Blume–Emery–Griffiths model on the hyperkagome lattice, with J₁, J₂, J₂′, K₁ and D

The infinite hyperkagome lattice has sites (1,−1,−1), (2,0,−1), (−1,1,−1), (1,0,0), (0,1,0), (−1,2,0), (−1,−1,1), (0,0,1), (2,2,1), (0,−1,2), (2,1,2), (1,2,2), repeated with periods (4,0,0), (0,4,0) and (0,0,4), with metric R² = x² + y² + z². Each site has a spin S = 0 or ±1, and H = Σ J SᵢSⱼ + Σ K Sᵢ²Sⱼ² + Σ D Sᵢ², counting each pair once, with couplings labelled by symmetry class.

class | R² | example | pairs per site
1 | 2 | (1,0,0) to (0,1,0) | 2
2 | 6 | (2,0,−1) to (0,1,0) | 2
2′ | 6 | (1,0,0) to (−1,−1,1) | 1

Bound the ground-state energy per site, E₀, for (J₁, J₂, J₂′, K₁, D) = (3, 1, −1, 1, 1), (−8, 2, 4, 3, 1), (20, −3, −5, 3, −4) and (8, 7, 1, 3, 7).

With spatial averages Q = ⟨S²⟩, C = ⟨SᵢSⱼ⟩ and X = ⟨Sᵢ²Sⱼ²⟩, the energy per site is E = 2J₁C₁ + 2J₂C₂ + J₂′C₂′ + 2K₁X₁ + DQ. An inequality that holds in every state of a small cluster can be averaged over all the cluster's symmetry images. That makes it a linear constraint on these moments in any configuration, periodic or not. Below, a, b, c, … are the values on a cluster's sites, in order, and brackets give the classes of their pairs. Each step adds a constraint that the last optimum violates, and minimizes E again. The steps were picked from a wider search, with the final certificate known.

For (3, 1, −1, 1, 1), E = Q + 6C₁ + 2C₂ − C₂′ + 2X₁. Term by term, E ≥ −9 at the moments (Q, C₁, C₂, C₂′, X₁) = (0, −1, −1, 1, 0).
On the pair a (1,0,0), b (−1,−1,1) [in class 2′], the integer N = a−b has ⟨N⟩ = 0 and ⟨N²⟩ = 2Q − 2C₂′, so N(N−1) ≥ 0 gives L₁ = Q − C₂′ ≥ 0. It was −1 at the last optimum; now linear programming gives E ≥ −8 at (0, −1, −1, 0, 0).
On (1,0,0), (0,1,0) [in class 1], ab + a²b² ≥ 0 in all 3² states, so L₂ = C₁ + X₁ ≥ 0. It was −1; now E ≥ −6 at (0, −1, −1, 0, 1).
On (2,0,−1), (0,1,0) [in class 2], a² + ab ≥ 0 in all 3² states, so L₃ = Q + C₂ ≥ 0. It was −1, but (1, −1, −1, 1, 1) still reaches −6.
On the triangle a (2,0,−1), b (1,0,0), c (0,1,0) [ab, bc in class 1; ac in 2], a² + b² + ab + ac + bc − a²b² ≥ 0 in all 3³ states, so L₄ = 2Q + 2C₁ + C₂ − X₁ ≥ 0. It was −2; now E ≥ −10/3 at (1, −1/3, −1, 1, 1/3).
On the sites of L₂, −a² − b² + a²b² ≥ −1 in all 3² states, so L₅ = 1 − 2Q + X₁ ≥ 0. It was −2/3; now E ≥ −2 at (3/5, −1/5, −3/5, 3/5, 1/5).
The certificate is E + 2 = L₁ + 2L₂ + 2L₄ + 2L₅, in which no term is negative. From above, a search of periodic cells suggests S = −1 where 2x + 3y + z ≡ 0, 1, 6 mod 8; S = +1 for 2, 4, 5; otherwise S = 0 (24-site cell). Per cell SᵢSⱼ sums to −16 over 48, −8 over 48 and 12 over 24 pairs, and the moments are (2/3, −1/3, −1/6, 1/2, 1/3), so −2 ≤ E₀ ≤ −3/2. The gap, 1/6 + 2·(1/6) = 1/2, comes from L₁ = 1/6 and L₄ = 1/6. The search did not close it.
Relative to the ordering energy (a uniformly random configuration’s energy minus this one’s), 14/9 + 3/2 = 55/18, the gap went 245%, 213%, 147%, 147%, 60%, 16%, and dropping one constraint widens it to 29% (L₁), 82% (L₂), 147% (L₄) or 60% (L₅). The simpler choice of S = −1 at (1,0,0), (3,3,1), (2,1,2); S = +1 at (3,2,0), (0,3,2), (2,0,3); otherwise S = 0, with periods (4,0,0), (0,4,0), (0,0,4) (12-site cell) has moments (1/2, −1/6, −1/6, 1/2, 1/6), so the certificate's nonzero terms are L₄ = 1/3 and L₅ = 1/6, and it lies 2·(1/3) + 2·(1/6) = 1 above the lower bound.

For (−8, 2, 4, 3, 1), E = Q − 16C₁ + 4C₂ + 4C₂′ + 6X₁. With L₁ to L₅, E ≥ −43/2 at (1/2, 1, −1/2, −1, 0).
On the sites of L₂, (b−a)(b−a−1) ≥ 0 gives L₆ = Q − C₁ ≥ 0. It was −1/2; now E ≥ −17 at (1, 1, −1, −1, 1).
On the sites of L₄, (2b−a−c)(2b−a−c−1) ≥ 0 gives L₇ = 3Q − 4C₁ + C₂ ≥ 0. It was −2; now E ≥ −19/2 at (1/2, 1/2, 1/2, −1, 0).
On the sites of L₂, −ab + a²b² ≥ 0 in all 3² states, so L₈ = −C₁ + X₁ ≥ 0. It was −1/2; now E ≥ −28/3 at (2/3, 1/3, −2/3, −1, 1/3).
On the sites of L₁, a² + b² + 2ab ≥ 0 in all 3² states, so L₉ = Q + C₂′ ≥ 0. It was −1/3; now E ≥ −9 at (1, 1, 1, −1, 1).
On (1,−1,−1), (1,0,0), (0,1,0) [ab, bc in 1; ac in 2′], a² + 2b² + c² − 2ab + 2ac − 2bc − a²b² − b²c² ≥ 0 in all 3³ states, so L₁₀ = 2Q − 2C₁ + C₂′ − X₁ ≥ 0. It was −2; now E ≥ −20/3 at (2/3, 1/3, −2/3, −1/3, 1/3).
On the sites of L₄, a² + b² − ab + ac − bc − a²b² ≥ 0 in all 3³ states, so L₁₁ = 2Q − 2C₁ + C₂ − X₁ ≥ 0. It was −1/3; now E ≥ −31/5 at (3/5, 1/5, −3/5, −3/5, 1/5).
On the tetrahedron a (1,0,0), b (0,1,0), c (−1,−1,1), d (0,0,1), add these lines, whose means follow the arrows:
  2(c² + d²) → 4Q
  ab − 2(ad + bd) − 3cd → −6C₁
  2bc → 2C₂
  2ac → 2C₂′
  a²b² − c²d² → 0, in class 1
Over 3⁴ states the least sum is 0, so L₁₂ = 2Q − 3C₁ + C₂ + C₂′ ≥ 0. It was −3/5; now E ≥ −17/4 at (3/4, 1/2, 0, 0, 1/2).
The certificate is E + 17/4 = (17/4)L₅ + (13/4)L₈ + (3/4)L₁₀ + (3/4)L₁₁ + (13/4)L₁₂. Take S = 0 where x + y + z ≡ 3, 7 mod 8; S = −1 for 1; otherwise S = +1 (24-site cell). Per cell SᵢSⱼ sums to 24 over 48, 0 over 48 and 0 over 24 pairs, which matches the optimum, so E₀ = −17/4.
Relative to the ordering energy, 10/3 + 17/4 = 91/12, the gap went 227%, 168%, 69%, 67%, 63%, 32%, 26%, 0, and dropping one constraint reopens it to 36% (L₅), 16% (L₈), 9.9% (L₁₀), 2.0% (L₁₁) or 26% (L₁₂). For general couplings the multipliers are (−4J₁ − 4K₁ − 3D)/4 on L₅, (4K₁ + D − 4J₁ − 8J₂ − 4J₂′)/4 on L₈, (−4J₁ − 8J₂ − 4K₁ − D)/4 on L₁₀, (−4J₁ − 4J₂′ − 4K₁ − D)/4 on L₁₁ and (4J₁ + 8J₂ + 4J₂′ + 4K₁ + D)/4 on L₁₂. Varying K₁ alone, the proof holds for −1/4 ≤ K₁ ≤ 15/4. Below −1/4 the structure is beaten by S = −1 everywhere, with moments (1, 1, 1, 1, 1).

For (20, −3, −5, 3, −4), E = −4Q + 40C₁ − 6C₂ − 5C₂′ + 6X₁. With L₁ to L₁₂, E ≥ −49 at (1, −1, 1, 1, 1).
On (1,0,0), (0,1,0), (−1,−1,1) [ab in 1; bc in 2; ac in 2′], (a+b−2c)(a+b−2c−1) ≥ 0 gives L₁₃ = 3Q + C₁ − 2C₂ − 2C₂′ ≥ 0. It was −2; now E ≥ −44 at (1, −1, 1, 0, 1).
On the sites of L₁₃, (a+2b−3c)(a+2b−3c−1) ≥ 0 gives L₁₄ = 7Q + 2C₁ − 6C₂ − 3C₂′ ≥ 0. It was −1; now E ≥ −127/3 at (1, −1, 1, −1/3, 1).
On (1,0,0), (0,1,0), (0,0,1) [all pairs in class 1], 2a² + 2b² + 2c² + 3ab + 3ac + 3bc − a²b² − a²c² − b²c² ≥ 0 in all 3³ states, so L₁₅ = 2Q + 3C₁ − X₁ ≥ 0. It was −2; now E ≥ −169/9 at (1, −1/3, 7/9, 5/9, 1).
On the sites of L₁₂, add:
  2(a² + b²) → 4Q
  3ab + 2(ad + bd) − cd → 6C₁
  −2bc → −2C₂
  −2ac → −2C₂′
  c²d² − a²b² → 0, in class 1
Over 3⁴ states the least sum is 0, so L₁₆ = 2Q + 3C₁ − C₂ − C₂′ ≥ 0. It was −1/3; now E ≥ −52/3 at (1, −1/3, 1, 0, 1).
On a (−1,1,−1), b (1,0,0), c (0,1,0), d (−1,2,0), e (0,0,1), add:
  a² + b² + d² + e² → 4Q
  2(ad + be) + bc + cd → 6C₁
  −2(ab + de) → −4C₂
  −3ae → −3C₂′
Over 3⁵ states the least sum is −1, so L₁₇ = 1 + 4Q + 6C₁ − 4C₂ − 3C₂′ ≥ 0. It was −1; now E ≥ −49/3 at (1, −1/3, 0, 1, 1).
The certificate is E + 49/3 = (46/3)L₅ + (28/3)L₁₅ + 2L₁₆ + L₁₇. Take S = −1 at (3,2,0), (0,0,1), (2,1,2), (1,3,3); S = +1 at (0,1,0), (3,3,1), (1,2,2), (2,0,3); otherwise S = 0, with periods (4,0,0), (0,4,0), (0,0,4) (12-site cell). Per cell SᵢSⱼ sums to −8 over 24, 16 over 24 and −4 over 12 pairs, and the moments are (2/3, −1/3, 2/3, −1/3, 1/3), so E₀ = −49/3.
Relative to the ordering energy, 49/3, the gap went 200%, 169%, 159%, 15%, 6.1%, 0, and dropping one constraint reopens it to 47% (L₅), 75% (L₁₅), 3.1% (L₁₆) or 6.1% (L₁₇).

For (8, 7, 1, 3, 7), E = 7Q + 16C₁ + 14C₂ + C₂′ + 6X₁. With L₁ to L₁₇, E ≥ −34/5 at (3/5, −1/5, −3/5, −3/5, 1/5).
On the sites of L₄, a² + c² + ab + 2ac + bc ≥ 0 in all 3³ states, so L₁₈ = Q + C₁ + C₂ ≥ 0. It was −1/5; now E ≥ −4 at (1/2, 0, −1/2, −1/2, 0).
On the sites of L₁₅, −a² − b² − c² + a²b² + a²c² + b²c² ≥ −1 in all 3³ states, so L₁₉ = 1 − 3Q + 3X₁ ≥ 0. It was −1/2, but (2/3, −1/3, −1/3, −2/3, 1/3) still reaches −4.
On the sites of L₁₀, a² + c² + ab + 2ac + bc ≥ 0 in all 3³ states, so L₂₀ = Q + C₁ + C₂′ ≥ 0. It was −1/3; now E ≥ −11/3 at (2/3, −1/3, −1/3, −1/3, 1/3).
On a (1,−1,−1), b (2,0,−1), c (−1,1,−1), d (1,0,0), e (0,1,0), f (−1,2,0), g (0,0,1), add:
  −2g² − 3e² − 4d² → −9Q
  3de + 2(ce + cf + ef + eg) + ab + ad + bd + dg → 15C₁
  4fg + 2(be + cd) + ag → 9C₂
  2cg + ae → 3C₂′
  4d²g² + 3d²e² + 2(c²f² + e²f² + e²g²) + a²b² + b²d² → 15X₁
Over 3⁷ states the least sum is −7, so L₂₁ = 7 − 9Q + 15C₁ + 9C₂ + 3C₂′ + 15X₁ ≥ 0. It was −3; now E ≥ −8/3 at (1/3, 0, −1/3, −1/3, 0).
The certificate is E + 8/3 = 11L₁₈ + (1/3)L₁₉ + (1/3)L₂₁. Take S = −1 at (0,0,1), (2,1,2), (0,3,2), (3,1,3); S = +1 at (1,0,0), (3,2,0), (2,2,1), (1,3,3); otherwise S = 0, with periods (4,0,0), (0,4,0), (0,0,4) (12-site cell). Per cell SᵢSⱼ sums to 0 over 24, −16 over 24 and 0 over 12 pairs, and the moments are (2/3, 0, −2/3, 0, 1/3), so E₀ = −8/3.
Relative to the ordering energy, 22/3 + 8/3 = 10, the gap went 41%, 13%, 13%, 10%, 0, and dropping one constraint reopens it to 17% (L₁₈), 1.3% (L₁₉) or 10% (L₂₁).

The searches whose results were kept took 0.4 s.